Lower bounds from spin-reflection positivity for [4]radialene in the Pariser–Parr–Pople model

The molecule is C₈H₈, with the SMILES C=C1C(=C)C(=C)C1=C. Its eight carbons, numbered in that order, have one π orbital each, and the eight bonds are 1–2–3–4, 5–6, 7–8, 2–7, 3–5 and 5–7. The Hamiltonian is H = −t Σ hᵢⱼ + U Σ nᵢ↑nᵢ↓ + Σ Vᵢⱼ(nᵢ − 1)(nⱼ − 1), where hᵢⱼ = Σσ (c†ᵢσ cⱼσ + h.c.) hops along a bond. Here t = 2.4 eV and U = 11.26 eV. The geometry is idealized as flat, with bonds of 1.4 Å, regular rings and radial bonds from the rings. The last sum has each pair of atoms once. At r Å apart, Vᵢⱼ is Ohno's form U/√(1 + (Ur/14.4)²) rounded to 0.01 eV, which at the shortest distances gives 7.59 eV at 1.40 Å, 6.11 eV at 1.98 Å and 4.99 eV at 2.59 Å.

E(M) is the lowest energy of this finite lattice model with eight π electrons and Sᶻ = M, that is, with total spin at least M. We certify these energies and the spin gap.

Bounds are rounded outwards (lower ones down, upper ones up), unless marked ≈. Differences and percentages come from the printed numbers.

Atoms 1, 3, 6 and 7 form one sublattice, against four in the other, and we start from half the difference, M = 0. Exchange particles and holes for the down spins, with a sign on one sublattice. A state becomes a 70×70 matrix W, indexed by the occupations a of four up electrons and b of four down holes. H acts as L(W) = TW + WT + D∘W, where T is the spinless hopping, ∘ multiplies entries, and D(a, b) = ½Σᵢⱼ Vᵢⱼ(aᵢ − bᵢ)(aⱼ − bⱼ) with Vᵢᵢ = 11.26 eV. Moving one electron from atom 1 to 2 costs D = 11.26 − 7.59 = 3.67 eV. The matrix V has no eigenvalue below 1.63 eV, so the cross term −a·Vb is minus a Gram matrix.

Replacing a Hermitian W by |W| can't raise that term and changes no other, so some lowest state has W₀ ⪰ 0 (Lieb). If W ≻ 0 and L(W) ⪰ eW, then E(0) tr(W₀W) = tr(W₀L(W)) ≥ e tr(W₀W). This matrix form of Barta's bound needs only 70×70 factorizations for 4,900 amplitudes. The Hückel levels are ±5.794, ±2.400 (twice) and ±0.994 eV. W = 1 has L(W) = 2T, so the lowest four give e ≈ 2×(−11.588) = −23.176 eV. The best determinant found gives −15.03229 eV and a converged Lanczos vector −16.41603 eV. Errors below are measured from the latter, as shares of the correlation energy between the two, 1.38374 eV.

The matrix exp(−βT) is a projected spin-density-wave state, and multiplying its entries by exp(−gD), a Jastrow factor, keeps it positive (β and g are in 1/eV). With tr W² = 1 and δ = 10⁻⁷ added to the diagonal, the largest e and the Rayleigh quotient bracket E(0) (a dash is below −100):

β | g = 0 | g = 0.02 | g = 0.05 | g = 0.07 | g = 0.1
0.3 | [−25.6, −14.7] | [−18.5, −14.5] | [−17.8, −14.1] | [−18.0, −13.7] | [−18.4, −13.1]
0.5 | [–, −15.58] | [−51, −15.77] | [−18.5, −15.82] | [−17.13, −15.72] | [−17.7, −15.4]
0.7 | [–, −15.47] | [−87, −15.85] | [−30, −16.16] | [−18.7, −16.22] | [−17.9, −16.11]
1.5 | [–, −14.9] | [–, −15.45] | [−53, −16.00] | [−38, −16.20] | [−31, −16.30]
3 | [–, −14.7] | [–, −15.3] | [–, −15.92] | [–, −16.14] | [–, −16.27]
10 | [–, −14.7] | [–, −15.3] | [–, −15.92] | [–, −16.14] | [–, −16.26]

The best lower bound here, at β = 0.5 and g = 0.07, errs by 52%, and the best upper bound, at β = 1.5 and g = 0.1, by 8.4%. The latter state's own lower bound is worse than that of W = 1. Lanczos vectors grown from W = 1 needn't be positive, so δ is tuned for their lower bounds.

steps | least eigenvalue of W | δ | E(0) ≥ | error | E(0) ≤ | error
4 | −0.04 | 0.1 | −18.38 | 142% | −14.187 | 161%
8 | −0.01 | 0.1 | −17.07 | 47% | −16.365 | 3.7%
12 | 3×10⁻⁶ | 0.003 | −16.469 | 3.8% | −16.41574 | 0.021%
16 | 10⁻⁴ | 0.001 | −16.442 | 1.9% | −16.41602 | 0.00072%

After 44 Lanczos steps, W's eigenvalues begin 0.924, 0.239, 0.162, 0.162 and 0.153. With δ = 10⁻⁷ it proves −16.41604 ≤ E(0) ≤ −16.41603 eV, in 0.03 s. Other sectors go the same way.

M | size of W | free electrons | E(M) ≥ | E(M) ≤ | E(M) − E(M − 1)
0 | 70 | −23.176 | −16.4161 | −16.4160 | –
1 | 56 | −21.188 | −14.7542 | −14.7541 | [1.6618, 1.6620]
2 | 28 | −16.388 | −11.7620 | −11.7618 | [2.9921, 2.9924]
3 | 8 | −11.588 | −8.3152 | −8.3150 | [3.4466, 3.4470]
4 | 1 | 0.000 | 0.0000 | 0.0000 | [8.3150, 8.3152]

So the ground state is a singlet, and the lowest state of higher spin is 1.6618 to 1.6620 eV above it, against 1.988 eV for free electrons.